9 repelling beads joined by 12 springs into two beads bridged by strands of 2, 2, 2, 3 and 3 springs

Classical beads a to i move in a plane. Each of the springs ab, ag, bc, be, bf, bi, cd, de, df, dg, dh, hi has the energy r²/2, and each of the 36 pairs of beads adds 1/r², r being their distance. Springs can cross. Enclose the lowest energy E₀.

Bounds are rounded outwards (lower ones down, upper ones up), the best c down, and energies in other dimensions up. Unless stated otherwise, gaps come from the printed bounds.

For any w > 0, 1/r² ≥ m(w) − wr²/2 with m = √(2w), and equality at w = 2/r⁴. Giving each pair a weight w leaves Σ m(w) plus a quadratic form in the positions, with the matrix Ω = L − L(w), where L is the springs' graph Laplacian and L(w) that of the weights. So Ω ⪰ 0 proves E₀ ≥ Σ m(w).

Equal weights. The degrees are 2, 5, 2, 5, 2, 2, 2, 2, 2, and det(λ − L) = λ(λ − 1)(λ − 2)²(λ − 3)(λ² − 8λ + 9)(λ² − 8λ + 13). Its lowest nonzero root, 1, must cover the eigenvalue 9w of L(w), so w = 0.1111 (rounded down) and E₀ ≥ 16.96.

Paths. There are 12, 22, 2 pairs at graph distances D = 1, 2, 3. Try w = c/D⁴. By Cauchy–Schwarz a pair's r² is at most D times the sum of r² along a shortest path, so it loads each spring there by c/D³, shared equally among such paths. The loads, divided by c, are
ab bi dg dh: 1 + 5/8 + 1/27 = 1.662
bc be bf cd de df: 1 + (10/3)/8 = 1.4167
ag hi: 1 + 2/8 + 1/27 = 1.287
Loads up to 1 keep Ω ⪰ 0, so c ≈ 0.6017. The unrounded c gives m ≈ 1.0970, 0.2742, 0.1219 and E₀ ≥ 19.44. Testing Ω directly allows c = 0.7144, for 21.18.

Free weights. E is convex in the Gram matrix of the beads, so its minimum in 8 dimensions is easy to find, and its unrounded distances give the best w, here rounded down.
pairs | D | r | w | m | r in 2D
ab bi dg dh | 1 | 1.463 | 0.437 | 0.9349 | 1.45–1.98
ag hi | 1 | 1.310 | 0.678 | 1.1645 | 1.16–1.17
bc be bf cd de df | 1 | 1.377 | 0.556 | 1.0545 | 1.06–1.96
ac ae af cg ch ci eg eh ei fg fh fi | 2 | 2.182 | 0.0881 | 0.4198 | 1.29–3.25
ad bg bh di | 2 | 2.004 | 0.124 | 0.4980 | 1.40–2.38
ai gh | 2 | 2.464 | 0.0542 | 0.3292 | 2.98–3.43
bd | 2 | 1.432 | 0.476 | 0.9757 | 0.97
ce cf ef | 2 | 1.830 | 0.178 | 0.5967 | 1.32–2.75
ah gi | 3 | 2.791 | 0.0329 | 0.2565 | 3.15–3.64
Ω has the diagonal 0.41, 1.734, 0.18, 1.734, 0.18, 0.18, 0.41, 0.41, 0.41, and exact elimination finds only the positive pivots 0.410, 0.960, 0.05, 0.03, 0.001, 0.0008, 0.0005, 0.003. So E₀ ≥ 23.36. Weights of 14 digits (<0.01 s) give 23.36, and with the best of 150 descents in 2D,
23.36 ≤ E₀ ≤ 26.51.

Relative to the upper bound, the gap is 36% with equal weights, 27% with paths, 20% with the best c and 12% with free weights. The relaxed optimum spans 5 dimensions (numerically), with Σx² = 6.07, 2.99, 2.74, 1.67, 1.67 along its principal axes. The trial has Σx² = 11.6, 6.63. Of the gap, from unrounded values, 5.5% is the quadratic form Ω, and the tangents lose 94.5%, led by the rows of ac (26.2%), bc (21.7%) and ce (14.7%). The best energies found in 1D (39.45) and in 3D (24.11) obey the same bound.